Beyond T2 with three-electron density matrices: singlet MgSe at 3.3 Å, (6e, 7o)

The bond is stretched from 2.27 to 3.3 Å. H is the Coulomb Hamiltonian of 6 electrons in the 7 natural orbitals of a ¹A₁ CASSCF/def2-SVP solution, with 20 inner orbitals (11 a₁, 1 a₂, 4 b₁, 4 b₂) kept full. This finite model is defined by its integrals in double precision, and its lower bounds say nothing about the continuum.

Orbitals (C2v labels; main atomic weights; outer means beyond the valence shells):
1 (b₁), 2 (b₂): Se 4pπ
3 (a₁): σ; Mg 3s 63%, Se 4p 32%
4 (a₁): σ*; Se 4p 62%, Mg 3s 30%
5 (b₁), 6 (b₂): partly outer π
7 (a₁): outer Se d

The determinant Φ with occupations |2220000⟩ lies at −2599.0019 hartree. E is H's lowest singlet eigenvalue, in millihartree (mEh) from there, and −E will be called the correlation energy. How much of the gap that the two-electron conditions leave do the four three-electron conditions close, and which of them matter?

Energy bounds are rounded outwards (lower ones down, upper ones up). The gaps and percentages that follow come from the printed numbers, except the last sentence's shares, which are rounded to add up to 100%.

⟨H⟩ is linear in the one- and two-electron density matrices (the moments), so its minimum under conditions that every state obeys is a lower bound, here certified in interval arithmetic. The minimizing moments are called the optimum. With annihilators a, occupations n = a†a and their total N, ⟨B†B⟩ ≥ 0 for any linear combination B of monomials aa (D), a†a† (Q) or a†a (G). For aaa (T1) or a†aa (T2), the three-electron terms cancel in ⟨B†B + BB†⟩ ≥ 0. The moments are spin-invariant, and obey the sum rules ⟨X(N − 6)⟩ = ⟨XS_z⟩ = 0 for X = 1 or a†a.

Full CI (142 ¹A₁ functions) gives a state Ψ with the leading weights |2220000⟩ 0.862, |2202000⟩ 0.100, |0222000⟩ 0.0055, |1211100⟩ 0.0053, |2022000⟩ 0.0043, |2111010⟩ 0.0041. Another singlet lies only about 6.1 mEh higher, so an optimum may resemble a mixture of states more than Ψ. Ψ proves E ≤ −66.1466 and is numerically exact, so a lower bound's gap to that is its own slack. With two-electron moments alone:
conditions | E ≥ | gap | gap over −E | seconds
DQG | −78.80 | 12.6534 | 19% | 0.2
DQG+T1 | −73.09 | 6.9434 | 10% | 0.4
DQG+T1+T2 | −66.464 | 0.3174 | 0.48% | 1.6

T1 and T2 each ask only that a sum of two squares be positive. With three-electron moments as further unknowns, each square can be held positive alone: ⟨B†B⟩ ≥ 0 for B of type aaa (D3) and a†a†a† (Q3), which add up to T1, and a†aa (E3) and a†a†a (F3), which add up to T2. The sum rules, now also with X = a†a†aa, tie the 20 electron triples to the 15 pairs. The unknowns grow from 209 to 2,027, and the new conditions are matrices of these sizes, by spatial symmetry.
operators | a₁ | a₂ | b₁ | b₂
D3, Q3, spin 1/2 | 32 | 24 | 28 | 28
D3, Q3, spin 3/2 | 7 | 12 | 8 | 8
E3, F3, spin 1/2 | 99 | 72 | 86 | 86
E3, F3, spin 3/2 | 39 | 36 | 36 | 36

Each line below adds some of them to DQG+T1+T2. An eigenvalue is the least value of a condition's mean square over B with coefficients of norm 1, and the last column has those below −10⁻⁵ of the conditions left out, at the optimum found. That optimum is uncertified. Its three-electron moments do not enter ⟨H⟩ and need not be unique, so one violated inequality can sometimes be mended at no cost, even where the whole condition cannot.
added | E ≥ | gap over −E | share of the DQG+T1+T2 gap closed | seconds | eigenvalues
D3 and Q3 | −66.463 | 0.48% | 0.3% | 13 | E3 −0.0055, F3 −0.0068
E3 | −66.2435 | 0.15% | 69% | 19 | D3 −0.00002, Q3 −0.00078, F3 −0.0014
F3 | −66.3333 | 0.28% | 41% | 17 | D3 −0.0014, E3 −0.0019
E3 and F3 | −66.1669 | 0.031% | 94% | 15 | D3 −0.00001, Q3 −0.00001
all four | −66.1656 | 0.029% | 94% | 20 | –

With D3 and Q3, the optimum violates F3, for example on orbitals 1, 2 [Se 4pπ], 4 [σ*] and 5 [partly outer π]. Take B₁ = a†₂↑a†₄↑a₅↑, B₂ = a†₁↓a†₂↑a₄↓ and B₃ = a†₂↓a†₄↑a₅↓.
rounded mean of | Ψ | optimum
B₁†B₁ = (1−n₂↑)(1−n₄↑)n₅↑ = n₅↑ − n₂↑n₅↑ − n₄↑n₅↑ + n₂↑n₄↑n₅↑ | 0.00083 | 0.00088
B₂†B₂ = (1−n₁↓)(1−n₂↑)n₄↓ | 0.00047 | 0.00048
B₃†B₃ = (1−n₂↓)(1−n₄↑)n₅↓ | 0.00081 | 0.00043
B₁†B₂ = (1−n₂↑)a†₁↓a†₅↑a₄↓a₄↑ | −0.00010 | −0.00067
B₁†B₃ = −(1−n₄↑)a†₂↓a†₅↑a₅↓a₂↑ | −0.00043 | −0.00066
B₂†B₃ = a†₄↓a₂↑a₁↓a†₂↓a†₄↑a₅↓ = a†₂↓a†₄↑a†₄↓a₅↓a₂↑a₁↓ | 0.00005 | −0.00045
For B = B₁ + B₂ + B₃, the last column gives ⟨B†B⟩ = 0.00088 + 0.00048 + 0.00043 − 2×0.00067 − 2×0.00066 − 2×0.00045 = −0.00177, against 0.00115 in Ψ. T2 lets this pass, because the optimum's ⟨BB†⟩ is about 1.1, which makes up for it. Imposing this 3×3 block alone gains next to nothing.

With E3, the optimum violates F3, for example on orbitals 1, 2 [Se 4pπ] and 5, 6 [partly outer π]. Take B₁ = a†₅↑a†₆↓a₂↓, B₂ = a†₅↓a†₆↑a₂↓ and B₃ = a†₁↓a†₂↑a₂↓.
rounded mean of | Ψ | optimum
B₁†B₁ = n₂↓(1−n₅↑)(1−n₆↓) = n₂↓ − n₂↓n₅↑ − n₂↓n₆↓ + n₂↓n₅↑n₆↓ | 0.97530 | 0.97441
B₂†B₂ = n₂↓(1−n₅↓)(1−n₆↑) | 0.97213 | 0.97125
B₃†B₃ = (1−n₁↓)(1−n₂↑)n₂↓ | 0.00158 | 0.00136
B₁†B₂ = n₂↓a†₅↓a†₆↑a₆↓a₅↑ | −0.00035 | −0.00035
B₁†B₃ = n₂↓a†₁↓a†₂↑a₆↓a₅↑ | −0.00897 | −0.00911
B₂†B₃ = n₂↓a†₁↓a†₂↑a₆↑a₅↓ | 0.03671 | 0.03670
For B = B₁ − 3B₂ + 71B₃, the last column gives ⟨B†B⟩ = 0.97441 + 9×0.97125 + 5041×0.00136 + 6×0.00035 − 142×0.00911 − 426×0.03670 = −0.35430, against 0.77915 in Ψ. T2 lets this pass, because the optimum's ⟨BB†⟩ is about 26, which makes up for it. Imposing this 3×3 block alone gives E ≥ −66.2430, closing 0.5% of the gap of that rung.

With F3, the optimum violates E3, for example on orbitals 4 [σ*], 5, 6 [partly outer π] and 7 [outer Se d]. Take B₁ = a†₅↓a₇↓a₇↑, B₂ = a†₅↓a₆↓a₆↑ and B₃ = a†₄↑a₇↑a₅↑.
rounded mean of | Ψ | optimum
B₁†B₁ = (1−n₅↓)n₇↑n₇↓ = n₇↑n₇↓ − n₅↓n₇↑n₇↓ | 0.00369 | 0.00384
B₂†B₂ = (1−n₅↓)n₆↑n₆↓ | 0.00327 | 0.00341
B₃†B₃ = (1−n₄↑)n₅↑n₇↑ | 0.00005 | 0.00018
B₁†B₂ = (1−n₅↓)a†₇↑a†₇↓a₆↓a₆↑ | 0.00314 | 0.00361
B₁†B₃ = −n₇↑a†₄↑a†₇↓a₅↓a₅↑ | −0.00001 | 0.00011
B₂†B₃ = a†₆↑a†₆↓a₅↓a†₄↑a₇↑a₅↑ = a†₄↑a†₆↑a†₆↓a₇↑a₅↓a₅↑ | −0.00001 | −0.00052
For B = B₁ − B₂ − B₃, the last column gives ⟨B†B⟩ = 0.00384 + 0.00341 + 0.00018 − 2×0.00361 − 2×0.00011 − 2×0.00052 = −0.00105, against 0.00073 in Ψ. T2 lets this pass, because the optimum's ⟨BB†⟩ is about 0.14, which makes up for it. Imposing this 3×3 block alone gains next to nothing.

The optima can be compared with Ψ. In this selection, n with no arrow counts both spins, and S is an orbital's spin.
rounded mean of | Ψ | all four | DQG+T1+T2 | DQG
n₁ | 1.970 | 1.969 | 1.952 | 1.793
n₂ | 1.968 | 1.968 | 1.965 | 1.823
n₃ | 1.779 | 1.779 | 1.780 | 1.794
n₄ | 0.237 | 0.237 | 0.255 | 0.522
n₅ | 0.019 | 0.019 | 0.019 | 0.028
n₆ | 0.017 | 0.017 | 0.018 | 0.025
n₇ | 0.010 | 0.010 | 0.010 | 0.016
a†₄↑a†₄↓a₃↓a₃↑ | −0.299 | −0.299 | −0.293 | −0.212
a†₄↑a†₄↓a₁↓a₁↑ | −0.070 | −0.070 | −0.072 | −0.064
a†₄↑a†₄↓a₂↓a₂↑ | −0.062 | −0.062 | −0.063 | −0.070
S₁·S₅ | −0.007 | −0.007 | −0.006 | −0.007
S₂·S₆ | −0.006 | −0.006 | −0.006 | −0.007

So −66.1656 ≤ E ≤ −66.1466. The three-electron conditions divide the gap by about 0.3174/0.0190 = 17, for 13 times the run time. What is left is the sum of the certificate's squares in Ψ. In the one found, before rounding, E3 holds 55%, F3 holds 37%, D3 holds 5% and Q3 holds 3%.